Limits on short-range order in an alloy on the sodalite net

The infinite sodalite net has sites (2,1,0), (1,2,0), (2,0,1), (0,2,1), (1,0,2), (0,1,2), repeated with periods (2,2,2), (2,−2,2) and (−2,2,2), with metric R² = x² + y² + z². A fraction θ of the sites hold solute atoms (n = 1), and the rest host atoms (n = 0). Each symmetry class of pairs has a mean P = ⟨nᵢnⱼ⟩ and a Warren–Cowley parameter α = (P − θ²)/(θ − θ²).

class | R² | example | pairs per site
1 | 2 | (2,1,0) to (1,2,0) | 2
3 | 6 | (1,2,0) to (2,0,1) | 4
4 | 8 | (2,1,0) to (0,1,2) | 2

Bound α₄ from both sides, over all arrangements with (θ, α₁, α₃) = (1/2, 0.3, 0.15), (1/2, −0.1, −0.25), (2/5, −0.5, 0.3), (1/4, −0.05, 0.5) or (1/5, 0.35, −0.25).

An inequality that holds in every state of a small cluster can be averaged over all the cluster's symmetry images. That makes it a linear constraint on the moments (θ, P₁, P₃, P₄) in any configuration, periodic or not. Below, a, b, c, … are the values on a cluster's sites, in order, and brackets give the classes of their pairs. Coexisting domains of periodic structures attain any weighted mean of their moments.

For (1/2, 0.3, 0.15), P = (1 + α)/4.
Trivially P₁ ≥ 0, so α₁ ≥ −1. Let I be solute atoms only at (1,2,0), (3,2,0), (2,0,1), (0,1,2), (0,3,2), (2,0,3), with periods (4,0,0), (0,4,0), (0,0,4) (12-site cell, space group Pm-3n), with moments (1/2, 0, 1/2, 0). Pure I attains it.
On the pair a (2,1,0), b (1,2,0) [in class 1], L₁ = ⟨b(1−a)⟩ = θ − P₁ ≥ 0.
P₁ = θ − L₁ ≤ 1/2, so α₁ ≤ 1. Let II be the pure host, with moments (0, 0, 0, 0). Let III be the pure solute, with moments (1, 1, 1, 1). The mixture (1/2) II + (1/2) III attains it.

Now fix α₁ = 0.3, so that P₁ = 13/40.
On the equilateral triangle a (1,2,0), b (2,0,1), c (0,1,2) [all pairs in class 3], the integer N = a+b+c has ⟨N⟩ = 3θ and ⟨N²⟩ = 3θ + 6P₃, so (N−1)(N−2) ≥ 0 gives L₂ = 1 − 3θ + 3P₃ ≥ 0.
P₃ = (3θ + L₂ − 1)/3 ≥ 1/6, so α₃ ≥ −1/3. Let IV be solute atoms only where x ≡ 0 mod 4 (12-site cell, space group P4/mmm), with moments (1/3, 1/6, 0, 0). Let V be host atoms only at (0,2,1), (3,0,2), (0,1,2), (0,3,2), (0,2,3), with periods (4,0,0), (0,4,0), (0,0,4) (12-site cell, space group Pmm2), with moments (7/12, 5/12, 1/4, 1/6). Let VI be host atoms only where z ≡ 1 mod 2 (6-site cell, space group I4/mmm), with moments (2/3, 1/3, 1/3, 2/3). The mixture (7/20) IV + (3/5) V + (1/20) VI attains it.
On (1,2,0), (2,0,1) [in class 3], L₃ = ⟨b(1−a)⟩ = θ − P₃ ≥ 0.
P₃ = θ − L₃ ≤ 1/2, so α₃ ≤ 1. The mixture (13/40) II + (7/20) I + (13/40) III attains it.

Now fix α₃ = 0.15, so that P₁ = 13/40 and P₃ = 23/80.
On (2,1,0), (2,0,1), (0,2,1) [ab in class 1; ac in 3; bc in 4], (b+c−a)(b+c−a−1) ≥ 0 gives L₄ = θ − P₁ − P₃ + P₄ ≥ 0.
P₄ = P₁ + P₃ + L₄ − θ ≥ 9/80, so α₄ ≥ −11/20. Let VII be solute atoms only at (2,0,1), (1,0,2), (3,0,2), (0,1,2), (0,3,2), (0,2,3), with periods (4,0,0), (0,4,0), (0,0,4) (12-site cell, space group P-4m2), with moments (1/2, 1/3, 1/6, 0). The mixture (9/80) II + (11/80) I + (51/80) VII + (9/80) III attains it.
On a (2,1,0), b (1,2,0), c (2,0,1), d (0,2,1), e (1,0,2) [ab, ac, bd, ce in 1; ad, ae, bc, de in 3; be, cd in 4], N = a−b−c+d+e has ⟨N⟩ = θ and ⟨N²⟩ = 5θ − 8P₁ + 8P₃ − 4P₄, so N(N−1) ≥ 0 gives L₅ = θ − 2P₁ + 2P₃ − P₄ ≥ 0.
P₄ = θ − 2P₁ + 2P₃ − L₅ ≤ 17/40, so α₄ ≤ 7/10. The mixture (17/80) II + (9/40) IV + (33/80) VI + (3/20) III attains it. These bounds on α₄ span 63% of a lone pair's range, −1 to 1.

For (1/2, −0.1, −0.25), P = (1 + α)/4, so P₁ = 9/40 and P₃ = 3/16.
On the sites of L₅, N = a+b+c+d+e has ⟨N⟩ = 5θ and ⟨N²⟩ = 5θ + 8P₁ + 8P₃ + 4P₄, so (N−2)(N−3) ≥ 0 gives L₆ = 3 − 10θ + 4P₁ + 4P₃ + 2P₄ ≥ 0.
P₄ = (10θ + L₆ − 3 − 4P₁ − 4P₃)/2 ≥ 7/40, so α₄ ≥ −3/10. Let VIII be solute atoms only at (2,1,0), (1,2,0), (1,0,2), with periods (2,2,2), (2,−2,2), (−2,2,2) (6-site cell, space group Imm2), with moments (1/2, 1/6, 1/6, 1/3). The mixture (1/16) I + (21/40) VIII + (33/80) VII attains it.
P₄ = θ − 2P₁ + 2P₃ − L₅ ≤ 17/40, so α₄ ≤ 7/10. Let IX be solute atoms only where x ≡ 1 mod 2 (6-site cell, space group I4/mmm), with moments (1/3, 0, 0, 1/3). The mixture (1/16) II + (3/20) IX + (9/40) IV + (9/16) VI attains it. These bounds on α₄ span 50% of a lone pair's range, −1 to 1.

For (2/5, −0.5, 0.3), P = (4 + 6α)/25, so P₁ = 1/25 and P₃ = 29/125.
On the regular hexagon a (2,1,0), b (1,2,0), c (2,0,1), d (0,2,1), e (1,0,2), f (0,1,2) [ab, ac, bd, ce, df, ef in 1; ad, ae, bc, bf, cf, de in 3; af, be, cd in 4], N = a+b+c+d+e+f has ⟨N⟩ = 6θ and ⟨N²⟩ = 6θ + 12P₁ + 12P₃ + 6P₄, so (N−2)(N−3) ≥ 0 gives L₇ = 1 − 4θ + 2P₁ + 2P₃ + P₄ ≥ 0.
P₄ = 4θ + L₇ − 1 − 2P₁ − 2P₃ ≥ 7/125, so α₄ ≥ −13/30. Let X be solute atoms only where x + 2y ≡ 0 mod 4 (12-site cell, space group P4₂/mmc), with moments (1/3, 0, 1/6, 0). The mixture (21/125) IX + (24/125) X + (6/25) IV + (2/5) I attains it.
On the sites of L₄, (a+b−c)(a+b−c−1) ≥ 0 gives L₈ = θ + P₁ − P₃ − P₄ ≥ 0.
P₄ = θ + P₁ − P₃ − L₈ ≤ 26/125, so α₄ ≤ 1/5. The mixture (14/125) II + (48/125) IX + (48/125) I + (3/25) VI attains it. These bounds on α₄ span 38% of a lone pair's range, −2/3 to 1.

For (1/4, −0.05, 0.5), P = (1 + 3α)/16, so P₁ = 17/320 and P₃ = 5/32.
Trivially P₄ ≥ 0, so α₄ ≥ −1/3. The mixture (67/160) II + (39/160) IV + (3/10) I + (3/80) VII attains it.
P₄ = θ + P₁ − P₃ − L₈ ≤ 47/320, so α₄ ≤ 9/20. The mixture (41/80) II + (39/320) IX + (33/160) I + (51/320) VI attains it. These bounds on α₄ span 59% of a lone pair's range, −1/3 to 1.

For (1/5, 0.35, −0.25), P = (1 + 4α)/25, so P₁ = 12/125 and P₃ = 0.
Trivially P₄ ≥ 0, so α₄ ≥ −1/4. Let XI be solute atoms only at (2,1,0), with periods (2,2,2), (2,−2,2), (−2,2,2) (6-site cell, space group I-4m2), with moments (1/6, 0, 0, 0). The mixture (47/125) II + (6/125) XI + (72/125) IV attains it.
P₄ = θ − 2P₁ + 2P₃ − L₅ ≤ 1/125, so α₄ ≤ −1/5. The mixture (2/5) II + (3/125) IX + (72/125) IV attains it. These bounds on α₄ span 4.0% of a lone pair's range, −1/4 to 1. They rule out α₄ = 0.

The searches whose results were kept took 0.03 s, with candidate clusters and inequalities already listed.